²⁸Si in the p1/2–s1/2–d5/2 shell model with a surface delta force

²⁸Si is modelled as eight protons and eight neutrons outside an inert ¹²C core, in the finite basis of the orbits 0p1/2, 1s1/2 and 0d5/2 at ε = 0, 3.1 and 3.9 MeV. They interact only through the surface delta force −4πA δ(Ω₁₂), with all radial integrals set to 1 and A = 0.8 MeV. Bound the ground-state energy E, the lowest of 311 levels.

After allowing for any numerical error, bounds are rounded outwards (lower ones down, upper ones up). Gaps come from the printed numbers.

Diagonal elements of the interaction V, in MeV:
p1/2–p1/2, J = 0, 1: −0.80, −0.80
p1/2–s1/2, J = 0, 1: −1.60, −1.07 (T = 0) and 0, −0.53 (T = 1)
p1/2–d5/2, J = 2, 3: −1.60, −0.91 (T = 0) and 0, −0.69 (T = 1)
s1/2–s1/2, J = 0, 1: −0.80, −0.80
s1/2–d5/2, J = 2, 3: −0.64, −1.60 (T = 0) and −0.96, 0 (T = 1)
d5/2–d5/2, J = 0…5: −2.40, −1.30, −0.55, −0.73, −0.23, −1.14
Between J = 0 pairs in p1/2, s1/2, d5/2, V ≈ [−0.80, −0.80, −1.39; −0.80, −0.80, −1.39; −1.39, −1.39, −2.40].

Average over all determinants of protons (p1/2)² (s1/2)² (d5/2)⁴, neutrons (p1/2)² (s1/2)² (d5/2)⁴. Pair counts times means of the unrounded V, isospin 0 then 1, are 3·(−0.80000) + 3·(−0.80000) for p1/2–p1/2, 4·(−1.20000) + 12·(−0.40000) for p1/2–s1/2, 8·(−1.20000) + 24·(−0.40000) for p1/2–d5/2, 3·(−0.80000) + 3·(−0.80000) for s1/2–s1/2, 8·(−1.20000) + 24·(−0.40000) for s1/2–d5/2 and (28/3)·(−1.02857) + (56/3)·(−0.48000) for d5/2–d5/2. With Σε = 43.6, this centroid gives E ≤ −32.55.

H is the sum over 120 pairs of V + (ε₁ + ε₂)/15, whose lowest eigenvalues, with their (J, T), are at least −3.617 (0⁺, 1), −1.970 (1⁺, 0), −1.831 (3⁺, 0), −1.394 (0⁻, 0), −1.341 (2⁻, 0), −1.023 (2⁺, 1), −0.861 (1⁻, 0), −0.655 (3⁻, 0) and −0.623 (5⁺, 0). So E ≥ 120·(−3.617) ≥ −434.04. By Yang's bound one pair state holds at most 16·6/(2·20) = 12/5 pairs, so filling the multiplets gives E ≥ (36/5)·(−3.617) + (36/5)·(−1.970) + (84/5)·(−1.831) + (12/5)·(−1.394) + 12·(−1.341) + 36·(−1.023) + (36/5)·(−0.861) + (84/5)·(−0.655) + (72/5)·(−0.623) ≥ −153.43.

Minimizing ⟨H⟩ over two-body density matrices that obey necessary conditions gives a lower bound. Coupled to good angular momentum, the matrix has 30 entries. D, Q and G require ⟨O†O⟩ ≥ 0 for O = aa, a†a† and a†a, and T1 and T2 require ⟨O†O + OO†⟩ ≥ 0 for a†a†a† and a†a†a, in blocks labelled by the rank, parity and isospin of O. Where a row's optimum clearly violates a block not yet imposed, one is named.
conditions | blocks, largest size | E ≥ | gap | violated eigenvalue | time
D | 16, 3 | −433.95 | 4825% | G(1⁺, 0): −14 | 10 ms
DQ | 32, 3 | −49.75 | 111% | G(1⁺, 0): −0.49 | 20 ms
DG | 36, 3 | −45.01 | 53% | Q(3⁺, 0): −0.20 | 20 ms
DQG | 52, 3 | −41.77 | 13% | T2(1/2⁺, 1/2): −0.049 | 30 ms
+T1 | 75, 8 | −41.77 | 13% | T2(1/2⁺, 1/2): −0.049 | 60 ms
+T2 | 102, 24 | −41.01 | 3.8% | – | 0.2 s
From above, Hartree–Fock (70 ms) gives −37.95 and diagonalization in the better parity sector (167 states, 40 ms) gives −40.70. So −41.01 ≤ E ≤ −40.70 MeV, with the lower bound from the +T2 row, whose own certificate isn't printed. Gaps to that upper bound are shares of 8.15 MeV, the trial state's gain below the centroid.

In the trial state, the DQG certificate's squares make up its gap of 1.07 MeV (G 64%, Q 36%). Of its 20 G blocks, these matter most. Listed, from unrounded values, are the lowest eigenvalue at the DQ optimum, the MeV lost if the block is dropped, its squares' value in the trial state, and the main transitions in its leading square.
block | eigenvalue | loss | value | transitions
(1⁺, 0) | −0.49 | 1.3 | 0.06 | 82% d5/2→d5/2, 16% p1/2→p1/2
(0⁺, 1) | 0.16 | 0.28 | 0.003 | 66% d5/2→d5/2, 22% s1/2→s1/2, 12% p1/2→p1/2
(3⁻, 0) | −0.27 | 0.25 | 0.08 | 90% d5/2→p1/2, 10% p1/2→d5/2
(3⁺, 0) | −0.49 | 0.25 | 0.29 | 53% d5/2→s1/2, 45% s1/2→d5/2
(5⁺, 0) | −0.49 | 0.13 | 0.22 | 100% d5/2→d5/2
(1⁻, 0) | −0.24 | 0.0053 | 0.02 | 90% s1/2→p1/2, 10% p1/2→s1/2

The orbits' occupations (uncertified), and the number of pairs in the fullest J = 0 isotriplet, with I the total spin:
optimum | p1/2 | s1/2 | d5/2 | pairs | ⟨I²⟩
DQ | 3.67 | 3.26 | 9.07 | 7.69 | −52.9
DQG | 3.91 | 3.12 | 8.97 | 3.77 | 0.6
+T1 | 3.91 | 3.12 | 8.97 | 3.77 | 0.6
+T2 | 3.91 | 3.12 | 8.97 | 3.48 | 0.1
Hartree–Fock | 4.00 | 2.99 | 9.01 | 3.00 | 13.5
diagonalization | 3.93 | 3.09 | 8.98 | 3.35 | 0

With ⟨H⟩ ≤ −40.7 added, the last rung proves that the lowest state has, on average, 3.73 to 4.00 nucleons in p1/2, 2.64 to 3.54 in s1/2 and 8.53 to 9.44 in d5/2. So s1/2 holds at least 0.46 fewer than the 4 of simple filling.